Magnetization curves of an Ising model on the square lattice, with J₁, J₃, J₄ and J₅

The infinite square lattice consists of the integer points (x, y), with metric R² = x² + y². Each site has a spin σ = ±1, and H = Σ J σᵢσⱼ, counting each pair once, with couplings labelled by symmetry class.

class | R² | example | pairs per site
1 | 1 | (0,0) to (1,0) | 2
3 | 4 | (0,0) to (2,0) | 2
4 | 5 | (0,0) to (2,1) | 4
5 | 8 | (0,0) to (2,2) | 2

Bound the least energy per site E₀ at each magnetization M from 0 to 1, for (J₁, J₃, J₄, J₅) = (20, 1, −1, 1) and (20, 2, 4, 1).

With spatial averages M = ⟨σ⟩ and C = ⟨σᵢσⱼ⟩, the energy per site is E = 2J₁C₁ + 2J₃C₃ + 4J₄C₄ + 2J₅C₅. An inequality that holds in every state of a small cluster can be averaged over all the cluster's symmetry images. That makes it a linear constraint on these moments in any configuration, periodic or not. Below, a, b, c, … are the values on a cluster's sites, in order, and brackets give the classes of their pairs. Coexisting domains of two structures attain the chord between their points (M, E). Kanamori's method proves a chord to be E₀ by writing E minus the chord as a sum of nonnegative terms.

For (20, 1, −1, 1), E = 40C₁ + 2C₃ − 4C₄ + 2C₅. A search of periodic cells suggests these structures, with moments (M, C₁, C₃, C₄, C₅):
I: σ = −1 only where x + y ≡ 0 mod 2 (2-site √2×√2 cell); (0, −1, 1, −1, 1); E = −32
II: σ = −1 only where x − y ≡ 0, 2 mod 5 (5-site cell); (1/5, −3/5, 1/5, −1/5, 1/5); E = −112/5
III: σ = −1 only where x − y ≡ 0 mod 3 (3-site cell); (1/3, −1/3, −1/3, 1/3, 1/3); E = −44/3
IV: σ = −1 only where 2x − y ≡ 0, 3 mod 8 (8-site cell); (1/2, 0, 0, 1/2, 0); E = −2
V: σ = +1 everywhere; (1, 1, 1, 1, 1); E = 40

On the pair a (0,0), b (1,0) [in class 1], L₁ = ⟨(1−a)(1−b)⟩ = 1 − 2M + C₁ ≥ 0.
On the straight row a (0,0), b (1,0), c (2,0) [ab, bc in class 1; ac in 3], ⟨(a+b+c)²⟩ = 3 + 4C₁ + 2C₃ ≥ 1, as the sum is odd, so L₂ = 1 + 2C₁ + C₃ ≥ 0.
On the parallelogram a (0,−1), b (0,0), c (2,0), d (2,1) [ab, cd in 1; bc in 3; ac, bd in 4; ad in 5], ⟨(a+b+c+d−1)²⟩ = 5 − 8M + 4C₁ + 2C₃ + 4C₄ + 2C₅ ≥ 1, so L₃ = 2 − 4M + 2C₁ + C₃ + 2C₄ + C₅ ≥ 0.
On a (0,0), b (1,0), c (0,1), d (1,1), e (2,1), f (1,2), g (2,2), add these lines, whose means follow the arrows:
  −3(a + b + c + e + f + g) − 6d → −24M
  4(ab + ac + eg + fg) + 3(bd + cd + de + df) → 28C₁
  −2(bf + ce) → −4C₃
  −3(ae + af + bg + cg) → −12C₄
  3(bc + ef) − (ad + dg) − 2(be + cf) → 0, in a further class 2, with R² = 2
Over 2⁷ states the least sum is −20, so L₄ = 5 − 6M + 7C₁ − C₃ − 3C₄ ≥ 0.
Chord I–II is exact, as E − (48M − 32) = 12L₁ + (8/3)L₂ + 2L₃ + (8/3)L₄ ≥ 0.
On a (0,0), b (1,0), c (2,0), d (0,1), e (1,1), f (2,1), g (0,2), k (2,2), add:
  −(g + k) − 2(a + b + c + d + e + f) → −14M
  2(ad + be + cf) + ab + bc + de + dg + ef + fk → 12C₁
  ac + ag + ck + gk − df → 3C₃
  ak + cg → 2C₅
  bd + bf − (eg + ek) → 0, in class 2
Over 2⁸ states the least sum is −9, so L₅ = 9 − 14M + 12C₁ + 3C₃ + 2C₅ ≥ 0.
Chord II–III is exact, as E − (58M − 34) = 18L₁ + (1/3)L₂ + (4/3)L₄ + L₅ ≥ 0.
On a (−1,−1), b (0,0), c (1,0), d (0,1) [bc, bd in 1; ab, cd in 2; ac, ad in 4], ⟨(b+c+d−a−1)²⟩ = 5 − 4M + 4C₁ − 4C₄ ≥ 1, so L₆ = 1 − M + C₁ − C₄ ≥ 0.
On a (0,0), b (1,0), c (2,0), d (0,1), e (1,1), f (2,1), g (0,2), k (1,2), l (2,2), add:
  −4e − 6(b + d + f + k) − 11(a + c + g + l) → −72M
  4(ab + ad + bc + cf + dg + fl + gk + kl) + 2(be + de + ef + ek) → 40C₁
  4(ac + ag + cl + gl) − 4(bk + df) → 8C₃
  −(af + ak + bg + bl + cd + ck + dl + fg) → −8C₄
  4(al + cg) → 8C₅
  bd + bf + dk + fk − (ae + ce + eg + el) → 0, in class 2
Over 2⁹ states the least sum is −40, so L₇ = 5 − 9M + 5C₁ + C₃ − C₄ + C₅ ≥ 0.
Chord III–IV is exact, as E − (76M − 40) = 28L₁ + 2L₆ + 2L₇ ≥ 0.
On (0,0), (2,2) [in class 5], L₈ = ⟨(1−a)(1−b)⟩ = 1 − 2M + C₅ ≥ 0.
On (0,0), (2,0) [in class 3], L₉ = ⟨(1−a)(1−b)⟩ = 1 − 2M + C₃ ≥ 0.
Chord IV–V is exact, as E − (84M − 44) = 36L₁ + 4L₆ + 2L₈ + 2L₉ ≥ 0.

So in a field, with energy E − hM, M = 0 for 0 < h < 48, M = 1/5 for 48 < h < 58, M = 1/3 for 58 < h < 76, M = 1/2 for 76 < h < 84 and M = 1 for h > 84. A linear program at fixed M also bounds E₀, starting from the range that the one-site moment leaves each term alone (Fréchet's inequalities). The table gives its bound at the M of I, II, III and IV as larger clusters are admitted, and the worst gap there, relative to the 32 by which I beats a random arrangement with the same M, which has E = 0.

M | 0 | 1/5 | 1/3 | 1/2 | gap
each term alone (Fréchet) | −48 | −152/5 | −56/3 | −4 | 50%
plus L on ≤ 3 sites | −44 | −144/5 | −56/3 | −4 | 38%
plus L on ≤ 4 sites | −40 | −128/5 | −16 | −2 | 25%
plus L on ≤ 7 sites | −32 | −112/5 | −16 | −2 | 4.2%
plus L on ≤ 8 sites | −32 | −112/5 | −44/3 | −2 | 0
plus L on ≤ 9 sites | −32 | −112/5 | −44/3 | −2 | 0

For (20, 2, 4, 1), E = 40C₁ + 4C₃ + 16C₄ + 2C₅. The candidates are:
I: M = 0, E = −50
VI: σ = −1 only at (0,0), (2,0), (3,1), (0,2), (1,3), (3,3), with periods (4,0), (0,4) (16-site 4×4 cell); (1/4, −1/2, 1/2, −1/2, 1/2); E = −25
VII: σ = −1 only where x − y ≡ 0 mod 4 (4-site cell); (1/2, 0, 0, 0, 1); E = 2
VIII: σ = −1 only where x − y ≡ 0 mod 5 (5-site cell); (3/5, 1/5, 1/5, 1/5, 3/5); E = 66/5
IX: σ = −1 only where 4x − y ≡ 0, 3 mod 14 (14-site cell); (5/7, 3/7, 3/7, 3/7, 3/7); E = 186/7
V: M = 1, E = 62

On (0,0), (2,1) [in class 4], L₁₀ = ⟨(1−a)(1−b)⟩ = 1 − 2M + C₄ ≥ 0.
On a (−1,0), b (0,0), c (1,0), d (0,2) [ab, bc in 1; ac, bd in 3; ad, cd in 4], ⟨(a+b+c+d−1)²⟩ = 5 − 8M + 4C₁ + 4C₃ + 4C₄ ≥ 1, so L₁₁ = 1 − 2M + C₁ + C₃ + C₄ ≥ 0.
Chord I–VI is exact, as E − (100M − 50) = 34L₁ + 2L₃ + 10L₁₀ + 2L₁₁ ≥ 0.
On a (−1,−1), b (0,−1), c (1,−1), d (2,−1), e (−1,0), f (0,0), g (1,0), k (2,0), l (−1,1), m (0,1), o (1,1), p (2,1), r (−1,2), s (0,2), t (1,2), u (2,2), add:
  −14(a + d + f + g + m + o + r + u) − 17(b + c + e + k + l + p + s + t) → −248M
  4(ab + ae + bc + cd + dk + el + kp + lr + pu + rs + st + tu) + bf + cg + ef + fg + fm + gk + go + lm + mo + ms + op + ot → 60C₁
  2(ac + al + bd + bm + co + dp + eg + er + fk + fs + gt + ku + lo + mp + rt + su) → 32C₃
  4(bk + bl + bo + ce + cm + cp + eo + es + fp + ft + gl + gs + km + kt + lt + ps) + 2(ag + am + df + do + fr + gu + mu + or) → 80C₄
  2(ao + bp + cl + dm + et + fu + gr + ks) → 16C₅
  2(ad + ar + du + ru) − 2(bs + ct + ek + lp) → 0, in a further class 6, with R² = 9
Over 2¹⁶ states the least sum is −108, so L₁₂ = 27 − 62M + 15C₁ + 8C₃ + 20C₄ + 4C₅ ≥ 0.
Chord VI–VII is exact, as E − (108M − 52) = (65/2)L₁ + 6L₁₀ + (1/2)L₁₂ ≥ 0.
On a (0,0), b (1,0), c (2,0), d (3,0), e (0,1), f (3,1), g (0,2), k (1,2), l (2,2), m (3,2), add:
  −4(a + d + e + f + g + m) − 8(b + c + k + l) → −56M
  2(bc + kl) + ab + ae + cd + df + eg + fm + gk + lm → 12C₁
  2(bk + cl) + ac + bd + gl + km → 8C₃
  2(bf + bl + ce + ck + el + fk) + ak + bg + cm + dl → 16C₄
  al + bm + cg + dk → 4C₅
  ad + gm − 2ef → 0, in class 6
Over 2¹⁰ states the least sum is −24, so L₁₃ = 6 − 14M + 3C₁ + 2C₃ + 4C₄ + C₅ ≥ 0.
Chord VII–VIII is exact, as E − (112M − 54) = 34L₁ + 8L₁₀ + 2L₁₃ ≥ 0.
On a (−1,0), b (0,0), c (1,0), d (2,0), e (0,1), f (2,1), g (−1,2), k (0,2), l (1,2), m (2,2), add:
  −2(a + g) − 3e − 5(b + d + f + k + m) − 6(c + l) → −44M
  bc + be + cd + df + ek + fm + kl + lm → 8C₁
  ac + ag + bd + bk + cl + dm + ef + gl + km → 9C₃
  bf + bl + ck + cm + de + dl + em + fk → 8C₄
  al + bm + cg + dk → 4C₅
  cf + fl − (ae + eg) → 0, in class 2
Over 2¹⁰ states the least sum is −19, so L₁₄ = 19 − 44M + 8C₁ + 9C₃ + 8C₄ + 4C₅ ≥ 0.
On a (−1,0), b (0,0), c (1,0), d (2,0), e (3,0), f (1,1), g (−1,2), k (0,2), l (1,2), m (2,2), o (3,2), add:
  −4(a + e + f + g + o) − 5(b + d + k + m) − 7(c + l) → −54M
  ab + bc + cd + cf + de + fl + gk + kl + lm + mo → 10C₁
  2cl + ac + ag + bd + bk + ce + dm + eo + gl + km + lo → 12C₃
  af + ak + bg + bl + ck + cm + dl + do + ef + em + fg + fo → 12C₄
  al + bm + cg + co + dk + el → 6C₅
Over 2¹¹ states the least sum is −22, so L₁₅ = 11 − 27M + 5C₁ + 6C₃ + 6C₄ + 3C₅ ≥ 0.
Chord VIII–IX is not proved: E − (117M − 1883/33) = (1205/33)L₁ + (5/33)L₈ + (406/33)L₁₀ + (10/33)L₁₄ + (7/33)L₁₅ ≥ 0 falls 2/33 short, at moments (7/11, 3/11, 13/33, 3/11, 3/11) for which no structure was found.
Chord IX–V is exact, as E − (124M − 62) = 40L₁ + 2L₈ + 4L₉ + 16L₁₀ ≥ 0.
So M = 0 for 0 < h < 100, M = 1/4 for 100 < h < 108, M = 1/2 for 108 < h < 112 and M = 1 for h > 124. This leaves out the structures next to an unproved chord. At M = 0 the linear program's bound, with Fréchet's inequalities always kept, drops from −50 to −52 without L₃. No other single L matters there.

The searches whose results were kept took 2 s.